Band bottom of a hexagonal array of quantum dots with space group P3₁

A particle in the infinite continuum has H = −∇²/(4π²) + V. The cell is spanned by two unit vectors 120° apart and a perpendicular one of length 0.8. With centres in fractional coordinates, V = −0.8 in balls of radius 0.25 centred at (0.05, 0.35, 2/3), (0.3, 0.95, 1/3) and (0.65, 0.7, 0); and V = 0 elsewhere. Bound its least energy E₀.

Bounds are rounded outwards (lower ones down, upper ones up), and each term in a sum's upper bound is rounded up. Percentage widths come from the printed numbers.

The balls fill f = 3×(4π/3)×0.25³/(0.8×√3/2) ≈ 0.283406 of the cell. So ⟨V⟩ ≈ −0.226725, its variance is σ² ≈ 0.12998, and −0.8 ≤ E₀ ≤ −0.2267. Wave vectors are listed in the reciprocal basis, so exp(2πi G·r) is periodic for integers G = (h, j, l), and |G|² = (4/3)[h² + hj + j² + 1.171875l²]. The ground state is periodic, and every wave but the constant has kinetic energy t = |G|² ≥ 4/3. Temple's bound is ⟨V⟩ − σ²/(4/3 − 0.8 − ⟨V⟩) ≥ −0.398. Capping all those t at 4/3 lowers H to 4/3 + V minus 4/3 times the projector on the constant. So E is a lower bound if 4/3 + V − E is positive, with harmonic mean at least 4/3. At E = −0.3445 that mean is 1/(0.283406/(4/3 − 0.4555) + 0.716594/(4/3 + 0.3445)) ≈ 1.33344.

The Fourier coefficients are V(G) = V f F S, where F = 3(sin x − x cos x)/x³ at x = 2π|G| × radius, and S is the mean of exp(−2πi G·r) over the centres. Let w sum |V(G)|² over a set of equivalent G, so that by Parseval the w total σ². Among the first shells, it vanishes for (0, 0, 1). Off the constant, H ≥ t − 0.8, so by the Schur complement any E below 8/15 with Σ w/(t − 0.8 − E) ≤ ⟨V⟩ − E is a lower bound. Try E = −0.271, with F and w calculated from unrounded values:

G | count | t | x | F | S | w | w/(t − 0.529) ≤
(1, 0, 0) | 6 | 4/3 | 1.81 | 0.707 | 0.018 − 0.150i | 0.00354 | 0.00441
(1, 0, 1) | 6 | 139/48 | 2.67 | 0.446 | −0.488 + 0.843i | 0.05815 | 0.02457
(0, 1, 1) | 6 | 139/48 | 2.67 | 0.446 | 0.159 − 0.044i | 0.00167 | 0.00071
(1, 1, 0) | 6 | 4 | 3.14 | 0.304 | −0.466 − 0.799i | 0.02437 | 0.00703
(2, 0, 0) | 6 | 16/3 | 3.63 | 0.172 | −0.103 − 0.317i | 0.00102 | 0.00022
(2, −1, 1) | 6 | 5.5625 | 3.70 | 0.153 | −0.227 + 0.064i | 0.000403 | 0.00009
(1, 1, 1) | 6 | 5.5625 | 3.70 | 0.153 | −0.180 − 0.239i | 0.000648 | 0.00013

The remaining 0.04018, or 31% of σ², has t ≥ 6.25 and adds at most 0.00703. The total, 0.04419, is under ⟨V⟩ − E ≥ 0.04427, so E₀ ≥ −0.271, which beats −0.3445.

In real space, cut out a ball of radius 0.293 around each dot, with a free (Neumann) wall, which can only lower the energy. These don't overlap, and H ≥ 0 between them. At E = −0.5091 the radial solution sin(qr)/r has q ≈ 3.389, no node, and u′/u ≈ −1.006 at r = 0.25. The outer solution, with decay rate 4.483 and no slope at the wall, has the lower value −1.007 there. Joined, they make a positive u with Hu ≥ Eu, so E₀ ≥ −0.5091, which is no better than −0.271.

Now keep all waves below t = Λ, and write [g] for a function's matrix in them. Schur's bound subtracts ([V²] − [V]²)/(Λ − 0.8 − E) from [V]. Capping the kinetic energy at Λ replaces [V] by [1/(Λ + V − E)]⁻¹ − Λ + E, since a positive g is at least [1/g]⁻¹. Either way, E is a lower bound if t plus that matrix has no eigenvalue below E.

waves | Λ | Ritz (upper) | Schur | capped | width/(⟨V⟩ − E₀) | time
1 | 4/3 | −0.22 | −0.38 | −0.35 | 381% | 3 ms
21 | 4 | −0.251 | −0.274 | −0.271 | 59% | 4 ms
47 | 6.90 | −0.2590 | −0.2660 | −0.2656 | 19% | 7 ms
149 | 14.1 | −0.2599 | −0.2626 | −0.2625 | 7.6% | 50 ms
393 | 26.9 | −0.26063 | −0.26153 | −0.26152 | 2.6% | 0.6 s
977 | 148/3 | −0.26082 | −0.26118 | −0.26117 | 1.0% | 9.4 s

So −0.26117 ≤ E₀ ≤ −0.26082. The table's percentages take ⟨V⟩ − E₀ as 0.034095. From 149 waves on, the width falls about as Λ^−1.6. The Ritz state has kinetic energy 0.037, and 37% of its weight in the balls, which fill 28%.

Second-order perturbation theory has Σw/t ≈ 0.00266 + 0.02008 + 0.00058 + 0.00609 + 0.00019 + 0.00007 + 0.00012, plus at most 0.00643. Its energy, in [−0.2630, −0.2565], isn't placed on either side of E₀ by these bounds.

At other strengths:

V scaled by | ⟨V⟩ | capped, one wave | E₀ from 393 waves
−1 | 0.2267 | 0.1526 | [0.19762, 0.19838]
0.25 | −0.0567 | −0.0632 | [−0.05873, −0.05867]
1 | −0.2267 | −0.3445 | [−0.26152, −0.26063]
4 | −0.9069 | −2.3757 | [−1.536, −1.522]